Shifting the density of four strictly correlated atoms on 8 sites of a triangular lattice

A finite lattice model has four atoms, at most one per site. Along two unit vectors at 60°, the sites are A (0,0), B (1,0), C (5,0), D (6,0), E (7,0), F (4,1), G (5,1), H (3,2):

  A B       C D E
           F G
          H

The soft-core pair energy 100/(1 + r⁶/64) is rounded to w = 98, 70, 50, 16, 4, 3, 2, 1, 1, 0, 0, 0, 0 at squared distances r² = 1, 3, 4, 7, 12, 13, 16, 19, 21, 25, 31, 36, 49. For 0 ≤ x ≤ 1 the mean occupations are ρ = A x, B x, C 0.6, D 1 − x, E 1 − x, F 0.5, G 0.6, H 0.3. A plan is a mixture of configurations (lists of occupied sites) with these means, and V(x) is the least mean repulsion of any plan.

The pair energies are
   B C  D  E  F  G  H
A 98 0  0  0  1  0  1
B    2  0  0  3  1  4
C      98 50 98 98 50
D         98 70 98 16
E            16 70  4
F               98 98
G                  70

Lower bounds. For a potential u on the sites, let c be the least of repulsion minus summed u over the 70 configurations. Averaging over a plan gives V(x) ≥ c + Σ u_i ρ_i(x), a line of slope u_A + u_B − u_D − u_E. Each u below is optimal at the stated x, and a configuration that attains c is in brackets.
1. At x = 0, u = (0, 3, 274, 294, 218, 212, 294, 98) has c = 294 − 862 = −568 (ACDG) and Σuρ = 988.2 − 509x, so V ≥ 420.2 − 509x.
2. At x = 1, u = (45, 50, 96, 60, 0, 98, 95, 51) has c = 202 − 289 = −87 (ABCF) and Σuρ = 238.9 + 35x, so V ≥ 151.9 + 35x.
3. Lines 1 and 2 cross at x ≈ 0.49, where u = (0, 3, 214, 233, 151, 187, 234, 105) has c = 294 − 681 = −387 (ACDG) and Σuρ = 777.8 − 381x, so V ≥ 390.8 − 381x.
4. Lines 1 and 3 cross at x ≈ 0.23, where u = (0, 3, 245, 265, 183, 218, 266, 105) has c = 294 − 776 = −482 (ACDG) and Σuρ = 895.1 − 445x, so V ≥ 413.1 − 445x.
5. Lines 2 and 3 cross at x ≈ 0.57, where u = (9, 12, 109, 107, 25, 82, 129, 0) has c = 199 − 259 = −60 (ABCG) and Σuρ = 315.8 − 111x, so V ≥ 255.8 − 111x.
6. Lines 1 and 4 cross at x ≈ 0.11, where u = (0, 3, 246, 266, 190, 212, 266, 98) has c = 294 − 778 = −484 (ACDG) and Σuρ = 898.6 − 453x, so V ≥ 414.6 − 453x.
7. Lines 3 and 4 cross at x ≈ 0.35, where u = (0, 3, 245, 264, 182, 218, 265, 105) has c = 294 − 774 = −480 (ACDG) and Σuρ = 892.5 − 443x, so V ≥ 412.5 − 443x.
8. Lines 2 and 5 cross at x ≈ 0.71, where u = (13, 18, 70, 60, 0, 72, 89, 13) has c = 199 − 190 = 9 (ABCG) and Σuρ = 195.3 − 29x, so V ≥ 204.3 − 29x.
9. Lines 4 and 6 cross at x ≈ 0.19, where u = (0, 3, 245, 265, 189, 212, 266, 99) has c = 294 − 776 = −482 (ACDG) and Σuρ = 896.3 − 451x, so V ≥ 414.3 − 451x.
10. Lines 5 and 8 cross at x ≈ 0.63, where u = (13, 17, 92, 82, 0, 94, 111, 12) has c = 199 − 233 = −34 (ABCG) and Σuρ = 254.4 − 52x, so V ≥ 220.4 − 52x.
11. Lines 2 and 8 cross at x ≈ 0.82, where u = (33, 38, 115, 60, 0, 117, 114, 58) has c = 202 − 303 = −101 (ABCF) and Σuρ = 273.3 + 11x, so V ≥ 172.3 + 11x.

Upper bounds. At both ends, and wherever the highest line changes, a plan attains it:
x = 0: 0.4 DEFG + 0.3 CDEH + 0.2 CDEG + 0.1 CDEF costs 0.4·450 + 0.3·316 + 0.2·512 + 0.1·430 = 420.2.
Lines 1 and 6, x = 5.6/56 = 0.1: 0.4 DEFG + 0.3 CDEH + 0.1 ACEG + 0.1 BCDG + 0.1 CDEF costs 0.4·450 + 0.3·316 + 0.1·218 + 0.1·297 + 0.1·430 = 369.3.
Lines 6 and 9, x = 0.3/2 = 0.15: 0.3 CDEH + 0.3 DEFG + 0.1 ACDG + 0.1 BDEF + 0.1 CEFG + 0.05 ACEG + 0.05 BCDG costs 0.3·316 + 0.3·450 + 0.1·294 + 0.1·187 + 0.1·430 + 0.05·218 + 0.05·297 = 346.65.
Lines 9 and 4, x = 1.2/6 = 0.2: 0.3 CDEH + 0.2 DEFG + 0.1 ACDG + 0.1 AEFG + 0.1 BCDG + 0.1 BDEF + 0.1 CEFG costs 0.3·316 + 0.2·450 + 0.1·294 + 0.1·185 + 0.1·297 + 0.1·187 + 0.1·430 = 324.1.
Lines 4 and 7, x = 0.6/2 = 0.3: 0.3 CDEH + 0.2 AEFG + 0.2 BCDG + 0.1 ADFG + 0.1 BDEF + 0.1 CEFG costs 0.3·316 + 0.2·185 + 0.2·297 + 0.1·267 + 0.1·187 + 0.1·430 = 279.6.
Lines 7 and 3, x = 21.7/62 = 0.35: 0.3 CDEH + 0.2 BCDG + 0.15 ADFG + 0.15 BEFG + 0.1 ACEF + 0.1 AEFG costs 0.3·316 + 0.2·297 + 0.15·267 + 0.15·188 + 0.1·165 + 0.1·185 = 257.45.
Lines 3 and 5, x = 135/270 = 0.5: 0.3 ACDH + 0.3 BEFG + 0.2 BCDG + 0.1 ACEF + 0.1 AEFG costs 0.3·165 + 0.3·188 + 0.2·297 + 0.1·165 + 0.1·185 = 200.3.
Lines 5 and 10, x = 35.4/59 = 0.6: 0.3 ACDH + 0.3 BEFG + 0.2 ABCG + 0.1 ACEF + 0.1 BDFG costs 0.3·165 + 0.3·188 + 0.2·199 + 0.1·165 + 0.1·270 = 189.2.
Lines 10 and 8, x = 16.1/23 = 0.7: 0.3 ACDH + 0.2 ABCG + 0.2 ABFG + 0.2 BEFG + 0.1 BCEF costs 0.3·165 + 0.2·199 + 0.2·201 + 0.2·188 + 0.1·169 = 184.
Lines 8 and 11, x = 32/40 = 0.8: 0.4 ABFG + 0.2 ABCG + 0.2 ACDH + 0.1 BCEF + 0.1 BCEH costs 0.4·201 + 0.2·199 + 0.2·165 + 0.1·169 + 0.1·110 = 181.1.
Lines 11 and 2, x = 20.4/24 = 0.85: 0.4 ABFG + 0.2 ABCG + 0.15 ACDH + 0.15 BCEH + 0.1 ABCF costs 0.4·201 + 0.2·199 + 0.15·165 + 0.15·110 + 0.1·202 = 181.65.
x = 1: 0.4 ABFG + 0.3 ABCH + 0.2 ABCG + 0.1 ABCF costs 0.4·201 + 0.3·155 + 0.2·199 + 0.1·202 = 186.9.
Mixing neighbouring plans attains it in between, so V is exact throughout. Its greatest sag below its end-to-end chord is 103.25, and relative to that the largest gap was 33% with 2 lines, 19% with 3 or 4, 6.6% with 5 to 7, 1.6% with 8 or 9 and 0.73% with 10.

At a kink two potentials are optimal, so their difference stops a combination of counts n from fluctuating:
x | slope | in every optimal plan
0.1 | −509 → −453 | n(ABFH) = 1
0.15 | −453 → −451 | n(H) − n(CDE) = −2
0.2 | −451 → −445 | n(FH) − n(E) = 0
0.3 | −445 → −443 | n(DEG) = 2
0.35 | −443 → −381 | n(ABH) = 1
0.5 | −381 → −111 | 38n(AB) − 7n(DE) = 31
0.6 | −111 → −52 | 37n(FH) + 30n(B) + 29n(A) + 8n(C) + 7n(G) = 74, and also n(ABFH) = 2
0.7 | −52 → −29 | 23n(BH) + 22n(AE) = 45
0.8 | −29 → 11 | 9n(DE) + 5n(AB) + 4n(G) = 14, and also n(DEG) = 1
0.85 | 11 → 35 | 31n(AB) + 19n(DE) + 12n(H) = 62, and also n(ABH) = 2
For any bias b between −381 and −111, V(x) − bx is least at x = 0.5.